One proton and five neutrons in the 0d5/2 shell with a schematic force: bounds on the lowest T = 2 level

One proton and five neutrons occupy one j = 5/2 orbit, a finite basis of 12 states. In MeV,
H = −2 n₀ + 3 n₁ − 3 n₃ + n₄ − 2 n₅,
where n_J counts the pairs of angular momentum J = 0, …, 5 (isospin 1 for even J, 0 for odd). Bound E, the lowest of the five levels with isospin T = 2 and any total spin I.

Bounds are rounded outwards (lower ones down, upper ones up). Gaps and percentages come from the printed numbers.

⟨H⟩ depends only on the mean n_J ≥ 0, so minimizing it under any conditions that every state obeys bounds E from below. There are 6·5/2 = 15 pairs, so E ≥ 15·(−3) = −45. Written as a sum over pairs, T² fixes Y = n₀ + n₂ + n₄ at T(T + 1)/2 + 3·6·4/8 = 12. These sum rules give −33.00, at n₀ = 12 and n₃ = 3.

The square of the rank-k multipole operator (k = 1, …, 5) can't be negative. Recoupled into pairs, it is G_k = 6 + 2 Σ R_k(J) n_J ≥ 0, with R_k(J) = −6(−1)^J{5/2 5/2 J; 5/2 5/2 k} (a 6j symbol). The isovector one (k ≥ 1) is G′_k = 18 + 2 (Σ_(J even) − 3 Σ_(J odd)) R_k(J) n_J ≥ 0. The SO(5) quasi-spin Casimir gives n₀ = [(6 − v)(12 − v)/4 + t(t + 1) − 6]/6 at seniority v and reduced isospin t. State counting allows (v, t) = (2, 1) and (2, 0), with n₀ = 1 and 2/3, so 2/3 ≤ n₀ ≤ 1.

Of these 12 inequalities the minimum violates seven. Each step imposes the violated one that raises the bound most. Only the closest runners-up are named.
1. G₅ = 6 − (462 n₀ − 330 n₁ + 165 n₂ − 55 n₃ + 11 n₄ − n₅)/231 is −121/7 there. Imposing G₅ ≥ 0 gives E ≥ −6.44, at n₀ = 129/41, n₃ = 3 and n₄ = 363/41. In its place, n₀ ≤ 1 would give −11.00, G₁ (which was −20) would give −12.00 and G′₅ (which was −8.1) would give −20.73.
2. Imposing n₀ ≤ 1 gives E ≥ −6.29, at n₀ = 1, n₂ = 44/7, n₃ = 3 and n₄ = 33/7. In its place, G₃ (which was −6.0) would give −6.37 and G′₃ (which was −3.1) would give −6.41.
3. G₁ = 6 − (70 n₀ + 62 n₁ + 46 n₂ + 22 n₃ − 10 n₄ − 50 n₅)/35 is −4.8 there. Imposing G₁ ≥ 0 gives E ≥ −3.81, at n₀ = 1, n₂ = 79/14, n₃ = 7/6, n₄ = 75/14 and n₅ = 11/6.
Now all 12 hold. The linear program's multipliers give a certificate, in which no term after the first is negative in this sector. Using Σ n_J = 15,
H = −80/21 + (113/18) n₁ + (11/42) G₅ + (55/42) (1 − n₀) + (65/126) G₁ + (227/63) (Y − 12) ≥ −80/21.
Leaving out one group at a time, the linear program falls to −10.58 without the odd-rank G_k and to −5.12 without seniority, and can spare the G′_k or the even-rank G_k.

Trial states in this sector bound E from above. The best T = 2 vector in 6 determinants (6 ms), with n_J ≈ 1.00, 0.17, 4.25, 1.65, 6.75, 1.18, gives E ≤ −2.04. The best vector's excess of 1.77 MeV over −3.81 comes from the certificate's terms (multiplier times value in the unrounded state), led by (113/18)·0.171 for n₁ (61%), (65/126)·0.686 for G₁ (20%) and (11/42)·1.29 for G₅ (19%).

For O of the form a†a†a† (T1) or a†a†a (T2), the three-body terms of O†O + OO† ≥ 0 cancel, which leaves 25 matrix conditions on the n_J, of size ≤ 6. Step 3 violates five, above all T2 at rank 5/2 and isospin 1/2. That one implies −12 n₀ + 36 n₁ − 4 n₂ + 8 n₃ + 5 n₄ − 3 n₅ ≥ 0, where step 3 has −4.0, and this cut alone gives −3.76. With all 25, a minimum (uncertified) has n_J ≈ 1.00, 0.08, 4.35, 1.83, 6.65, 1.09.
conditions | E ≥ | gap | time
sum rules | −33.00 | 516% | <1 ms
linear program | −3.81 | 30% | <1 ms
+ T1 | −3.01 | 16% | 20 ms
+ T2 | −2.76 | 12% | 50 ms
Gaps to the upper bound are shares of the 6 MeV spread of the pair energies. So −2.76 ≤ E ≤ −2.04 MeV, with the lower bound from the T2 row, whose own certificate isn't printed.

At fixed I, Σ J(J + 1) n_J is fixed too, and each spin gets its own two lower bounds and upper bound.
I | levels | linear program | + T1, T2 | E ≤
1 | 1 | −3.26 | −1.88 | 3.57
2 | 1 | −3.46 | −2.62 | −2.04
3 | 1 | −2.63 | −1.71 | 2.05
4 | 1 | −2.62 | −1.57 | 1.47
5 | 1 | −1.42 | −0.40 | −0.18
The lowest T = 2 level lies at or below −2.04. Run on all 5 possible spins, the linear program leaves I ≤ 4 for it, the least bound among the rest being −1.42 at I = 5. Adding T1 and T2 proves that I = 2, the least bound among the rest being −1.88 at I = 1. The least of all the spins' bounds, at I = 2, sharpens the result to E ≥ −2.62 MeV.